LiH³⁺ at a bond length of 0.8 in a magnetic field of 15, m = −1: a lower bound from the local energy, built term by term

An electron moves around two fixed nuclei on the z axis: A, of charge 3, at z = −0.4, and B, of charge 1, at z = 0.4. Its distances are a from A, b from B and ρ from the axis. A magnetic field of strength 15 is parallel to z. In the symmetric gauge, and with spin left out, it adds 15²/8 times the squared distance from the axis, and 15/2 times the angular momentum about it. E is the lowest level with angular momentum −1 about the z axis. In atomic units, without the constant Coulomb energy between A and B,
  H = −∇²/2 + V, with V = −3/a − 1/b − 15/2 + 225ρ²/8.
A large variational calculation gives E ≈ 1.21974 (computed), and the continuum for this symmetry starts at 7.5. The task is to prove a lower bound without a basis set.

Use the prolate spheroidal coordinates λ = 5(a + b)/4 and μ = 5(a − b)/4, and let p = λ² − μ², so that λ ≥ 1, −1 ≤ μ ≤ 1 and V = 9(1 − μ²)(λ² − 1)/2 − 15/2 − 10λ/p + 5μ/p. The lowest state is unique and has no nodes beyond those that its symmetry forces, so it is χ times a function of λ and μ, where χ = x − iy. As ∇²χ = 0, ∇²(χf) = χΔf, where Δf = ∇²f + 2∇χ·∇f/χ. Then
  |∇λ|² = 25(λ² − 1)/(4p), |∇μ|² = 25(1 − μ²)/(4p), ∇λ·∇μ = 0, Δλ = 25λ/p, Δμ = −25μ/p.

The local energy of φ = χ exp(−S) is
  W = Hφ/φ = V + ΔS/2 − |∇S|²/2.
For any state ψ of this form, integration by parts gives ⟨ψ|H − W|ψ⟩ = ∫|∇ψ − ψ∇φ/φ|²/2 ≥ 0, so E ≥ inf W (Barta's inequality). Here S must be finite inside the region. It may have cusps, but no kink across a surface, which would add a delta function to W. W is concave in the coefficients of S, so optimizing them is a convex problem with one constraint for each configuration, and only a few constraints are active. Adding a multiple of f to S changes W at the rate Δf/2 − ∇S·∇f. It can raise the best bound by at most its coefficient times the sum of these rates, weighted by the active constraints' Lagrange multipliers. Limits are for ε → 0⁺. Where W diverges, the constraint is that its leading coefficient is not negative, and the rates are those of that coefficient. The rates use the printed coefficients. Multipliers and optimized values are only computed. The multipliers add up to 1, apart from those where W diverges, and negligible ones are left out. “Proved” means that W ≥ the bound, with its denominators cleared, was verified rigorously for all configurations by Bernstein subdivision. Proved bounds are rounded down, and the gaps and their percentages come from the bounds and E as printed.

Start with S = αλ + βμ, for which
  W = −25α²(λ² − 1)/(8p) − 25β²(1 − μ²)/(8p) + 9(1 − μ²)(λ² − 1)/2 − 15/2 + 5(5α − 4)λ/(2p) + 5(2 − 5β)μ/(2p).
With β = 0.4 and α = 0.8, E ≥ −9.5 is proved, which leaves a gap of 11 to the computed E.
At the optimum, the active constraints are:
  (1) λ = 3, μ = −1 (on the axis, 0.80 from A): W = −25α²/8 + 75α/16 + 25β/16 − 95/8, multiplier 0.6
  (2) λ = 3, μ = 1 (on the axis, 0.80 from B): W = −25α²/8 + 75α/16 − 25β/16 − 85/8, multiplier 0.4
  (3) λ = 1 + ε, μ = 1 (at B): εW → 25α/4 − 25β/4 − 5/2, multiplier 0.05
Constraint (1) lies on μ = −1, where
  W = −25α²/8 − 15/2 + 5(5β − 2)/(2(λ² − 1)) + 5(5α − 4)λ/(2(λ² − 1)).

Each new term comes from a scan of simple ones, with constants sized from the variational wave function. Every candidate in turn is added, with all the coefficients roughly optimized, and one is picked by how much of the gap it closes, with a penalty for a long Δf. The other candidates shown are sampled afterwards, favouring those that gain, but leaving out any that beat it or nearly tie. Pairs of the candidates shown are tried too, though some may be skipped. A pair is kept only if it looks clearly better than those tried that include the term picked and have no tiny coefficient. The search also tries dropping a term that it added earlier, or changing any constant in it. These tries are reported only when they are adopted.

Round 1. About 80 candidates are tried for a term γf, including these:
  f = μ/λ², Δf = −75(μ/λ⁴ + μ/λ²)/(2p).
  f = (1 − μ²)(λ² − 1), Δf = 50.
  f = λμ⁴, Δf = 75λ(μ² − 2μ⁴)/p.
  f = ln(10 + λ² − μ²), Δf = (100(λ² − μ² − λ⁴ + μ⁴)/(10 + λ² − μ²)² − 50(2 − 5λ² − 5μ²)/(10 + λ² − μ²))/(4p).
With all the coefficients optimized again:
  f | rates at (1), (2), (3) | weighted sum | best γ | bound
  μ/λ² | −0.081, 0.081, −19 | −0.97 | no gain (meaning under about 1% of what is left to gain)
  (1 − μ²)(λ² − 1) | 25, 25, 0 | 25 | 0.45 | 0.2
  λμ⁴ | −19, −19, −19 | −20 | −0.94 | −7.9
  ln(10 + λ² − μ²) | 0.069, 0.069, 2.5 | 0.19 | no gain
Keep (1 − μ²)(λ² − 1), so that S = αλ + βμ + γ(1 − μ²)(λ² − 1).
With γ = 0.45, β = 0.4 and α = 0.8, E ≥ 0.19 is proved, which leaves a gap of 1.0.
At the optimum, the active constraints are:
  (1) λ = 1.76, μ = −0.6 (0.46 from A): multiplier 1
  (2) λ = 1 + ε, μ = 1 (at B): εW → 25α/4 − 25β/4 − 5/2, multiplier 0.09
  (3) λ = 1, μ = ε − 1 (at A): εW → 6.25α + 6.25β − 7.5, multiplier 0.0056

Round 2. About 80 candidates are tried for a term δf, including these:
  f = λμ³, Δf = 25λ(3μ − 7μ³)/(2p).
  f = λμ⁴.
  f = μ/λ, Δf = −25(μ/λ³ + 3μ/λ)/(2p).
  f = ln(10 + λ²), Δf = (50(5λ² − 1)/(10 + λ²) + 100(λ² − λ⁴)/(10 + λ²)²)/(4p).
  f = ln(0.5 + λ), Δf = (100λ/(0.5 + λ) − 25(λ² − 1)/(0.5 + λ)²)/(4p).
  f = μ²(1 − μ²)(λ² − 1)/λ, Δf = −25(1/λ − μ²/λ³ − λ − 12μ²/λ + μ⁴/λ³ + 9λμ² + 15μ⁴/λ − 12λμ⁴)/(2p).
  f = 1/(5 + λ + μ), Δf = (100(μ − λ)/(5 + λ + μ)² + 50(λ² − μ²)/(5 + λ + μ)³)/(4p).
With all the coefficients optimized again:
  f | rates at (1), (2), (3) | weighted sum | best δ | bound
  λμ³ | −3.5, −13, 13 | −4.6 | −0.091 | 0.54
  λμ⁴ | 4.7, −19, −19 | 2.9 | 0.033 | 0.26
  μ/λ | −0.37, −13, 13 | −1.5 | −0.18 | 0.34
  ln(10 + λ²) | 0.018, 1.1, 1.1 | 0.12 | 1.3 | 0.34
  ln(0.5 + λ) | −0.76, 4.2, 4.2 | −0.36 | −0.27 | 0.28
  μ²(1 − μ²)(λ² − 1)/λ | −2.6, 0, 0 | −2.6 | −0.082 | 0.37
  1/(5 + λ + μ) | 0.031, 0, −0.5 | 0.028 | 4.2 | 0.30
Keep λμ³, so that S = αλ + βμ + γ(1 − μ²)(λ² − 1) + δλμ³.
With δ = −0.09, γ = 0.45, β = 0.58 and α = 0.82, E ≥ 0.53 is proved, which leaves a gap of 0.69.
At the optimum, the active constraints are:
  (1) λ = 1.89, μ = −0.6 (0.52 from A): multiplier 0.83
  (2) λ = 1.7, μ = −1 (on the axis, 0.28 from A): multiplier 0.14
  (3) λ = 1, μ = 0.82 (between A and B, 0.072 from B): multiplier 0.03
Constraint (3) lies on λ = 1, where
  W = 25γ − 15/2 + 75δμ/4 + 5(5α − 4)/(2(1 − μ²)) + 5(2 − 5β)μ/(2(1 − μ²)) − 25δμ³/(1 − μ²) − 25(β + 3δμ²)²/8.

Round 3. About 70 candidates are tried for a term ηf, including these:
  f = μ²/(0.3 + μ²), Δf = (50(1 − 5μ²)/(0.3 + μ²) + 50(9μ⁴ − 5μ²)/(0.3 + μ²)² + 200(μ⁴ − μ⁶)/(0.3 + μ²)³)/(4p).
  f = μ²/(1 + μ²), Δf = 25(1 − 8μ² − μ⁴)/(2(1 + μ²)³(λ² − μ²)).
  f = μ⁴/λ², Δf = 75(2μ²/λ² − μ⁴/λ⁴ − 5μ⁴/λ²)/(2p).
  f = μ⁴, Δf = 25(3μ² − 7μ⁴)/p.
  f = ln(1 + λ²), Δf = (50(5λ² − 1)/(1 + λ²) + 100(λ² − λ⁴)/(1 + λ²)²)/(4p).
  f = (1 − μ²)(λ² − 1)/(10 + λ²), Δf = (200(λ² − μ²)/(10 + λ²) − 50(1 − 10λ² − μ² + 9λ⁴ + 10λ²μ² − 9λ⁴μ²)/(10 + λ²)² + 200(λ² − 2λ⁴ − λ²μ² + λ⁶ + 2λ⁴μ² − λ⁶μ²)/(10 + λ²)³)/(4p).
With all the coefficients optimized again:
  f | rates at (1), (2), (3) | weighted sum | best η | bound
  μ²/(0.3 + μ²) | −1.1, −2.3, −21 | −1.9 | −0.025 | 0.59
  μ²/(1 + μ²) | −0.11, −3.3, −21 | −1.2 | −0.080 | 0.61
  μ⁴/λ² | 0.97, −9.2, −84 | −3.0 | −0.079 | 0.60
  μ⁴ | 2.6, −26, −49 | −3.0 | −0.063 | 0.60
  ln(1 + λ²) | −2.5, 4.1, 38 | −0.36 | −0.091 | 0.58
  (1 − μ²)(λ² − 1)/(10 + λ²) | −0.55, 1.9, 2.3 | −0.12 | −1.4 | 0.69
Keep (1 − μ²)(λ² − 1)/(10 + λ²), so that S = αλ + βμ + γ(1 − μ²)(λ² − 1) + δλμ³ + η(1 − μ²)(λ² − 1)/(10 + λ²).
With η = −1.4, δ = −0.06, γ = 0.54, β = 0.54 and α = 0.831, E ≥ 0.67 is proved, which leaves a gap of 0.55.
At the optimum, the active constraints are:
  (1) λ = 1.92, μ = −0.7 (0.49 from A): multiplier 0.87
  (2) λ = 1.64, μ = −1 (on the axis, 0.26 from A): multiplier 0.07
  (3) λ = 1, μ = 0.79 (between A and B, 0.084 from B): multiplier 0.04
  (4) λ = 3.6, μ = −0.2 (1.4 from A): multiplier 0.02

Round 4. About 70 candidates are tried for a term ζf, including these:
  f = μ/(2 + λ), Δf = (−100μ/(2 + λ) − 100λμ/(2 + λ)² + 50μ(λ² − 1)/(2 + λ)³)/(4p).
  f = μ³/λ, Δf = 25(3μ/λ − μ³/λ³ − 10μ³/λ)/(2p).
  f = μ/(0.5 + λ), Δf = (−100μ/(0.5 + λ) − 100λμ/(0.5 + λ)² + 50μ(λ² − 1)/(0.5 + λ)³)/(4p).
  f = μ/λ².
  f = μ⁵, Δf = 125(μ³ − 2μ⁵)/p.
  f = ln(2 + λ²μ²), Δf = −25(λ²μ² − 2)/(2(2 + λ²μ²)²).
With all the coefficients optimized again:
  f | rates at (1), (2), (3), (4) | weighted sum | best ζ | bound
  μ/(2 + λ) | 0.048, 2.4, −13, −0.34 | −0.32 | −1.4 | 0.89
  μ³/λ | −0.95, 15, −56, −0.13 | −2.0 | −0.033 | 0.72
  μ/(0.5 + λ) | −0.16, 4.3, −31, −0.55 | −1.1 | −0.33 | 0.86
  μ/λ² | −0.95, 3.1, −81, −0.29 | −3.9 | −0.049 | 0.77
  μ⁵ | −2.5, 37, −26, −0.046 | −0.63 | no gain
  ln(2 + λ²μ²) | −1.7, −4.1, −0.36, 1.3 | −1.8 | −0.12 | 0.83
Keep μ/(2 + λ), so that S = αλ + βμ + γ(1 − μ²)(λ² − 1) + δλμ³ + η(1 − μ²)(λ² − 1)/(10 + λ²) + ζμ/(2 + λ).
With ζ = −1.4, η = −1.6, δ = −0.06, γ = 0.532, β = 1.034 and α = 0.91, E ≥ 0.88 is proved, which leaves a gap of 0.34.
At the optimum, the active constraints are:
  (1) λ = 1.87, μ = −0.68 (0.48 from A): multiplier 0.65
  (2) λ = 1.56, μ = 0.62 (0.38 from B): multiplier 0.32
  (3) λ = 3.5, μ = −0.2 (1.3 from A): multiplier 0.02
  (4) λ = 1.4, μ = −1 (on the axis, 0.16 from A): multiplier 0.01
  (5) λ = 1, μ = ε − 1 (at A): εW → 6.25α + 6.25β + 12.5δ + 25ζ/9 − 7.5, multiplier 0.081

Round 5. About 60 candidates are tried for a term κf, including these:
  f = ln(1 + λ² − μ²), Δf = (100(λ² − μ² − λ⁴ + μ⁴)/(1 + λ² − μ²)² − 50(2 − 5λ² − 5μ²)/(1 + λ² − μ²))/(4p).
  f = ln(10 + λ² − μ²).
  f = μ²/(1 + μ²).
  f = (1 − μ²)(λ² − 1)/λ, Δf = 25(1/λ³ + 2/λ − μ²/λ³ + λ − 6μ²/λ + 3λμ²)/(2p).
With all the coefficients optimized again:
  f | rates at (1), (2), (3), (4), (5) | weighted sum | best κ | bound
  ln(1 + λ² − μ²) | −2.2, 1.6, −11, 29, 25 | 1.2 | 0.041 | 0.91
  ln(10 + λ² − μ²) | −0.20, 0.87, −6.6, 6.0, 2.5 | 0.28 | 0.83 | 1.07
  μ²/(1 + μ²) | −0.57, −2.3, 0.82, −6.5, −3.1 | −1.4 | −0.069 | 0.98
  (1 − μ²)(λ² − 1)/λ | −1.5, 3.0, −25, 18, 0 | −0.34 | −0.025 | 0.90
Keep ln(10 + λ² − μ²), so that S = αλ + βμ + γ(1 − μ²)(λ² − 1) + δλμ³ + η(1 − μ²)(λ² − 1)/(10 + λ²) + ζμ/(2 + λ) + κ ln(10 + λ² − μ²).
With κ = 0.8, ζ = −2.05, η = −1.77, δ = −0.064, γ = 0.525, β = 1.192 and α = 0.728, E ≥ 1.066 is proved, which leaves a gap of 0.15.

In all, S = 0.728λ + 1.192μ + 0.525(1 − μ²)(λ² − 1) − 0.064λμ³ − 1.77(1 − μ²)(λ² − 1)/(10 + λ²) − 2.05μ/(2 + λ) + 0.8 ln(10 + λ² − μ²)
gives E ≥ 1.066. The gap is 1.4% of the first one, and 2.4% of the binding energy. Optimized, all the terms give 1.071, and leaving out one that was added earlier would give:
  without (1 − μ²)(λ² − 1): −7.6
  without λμ³: 0.78
  without (1 − μ²)(λ² − 1)/(10 + λ²): 0.73
  without μ/(2 + λ): 0.78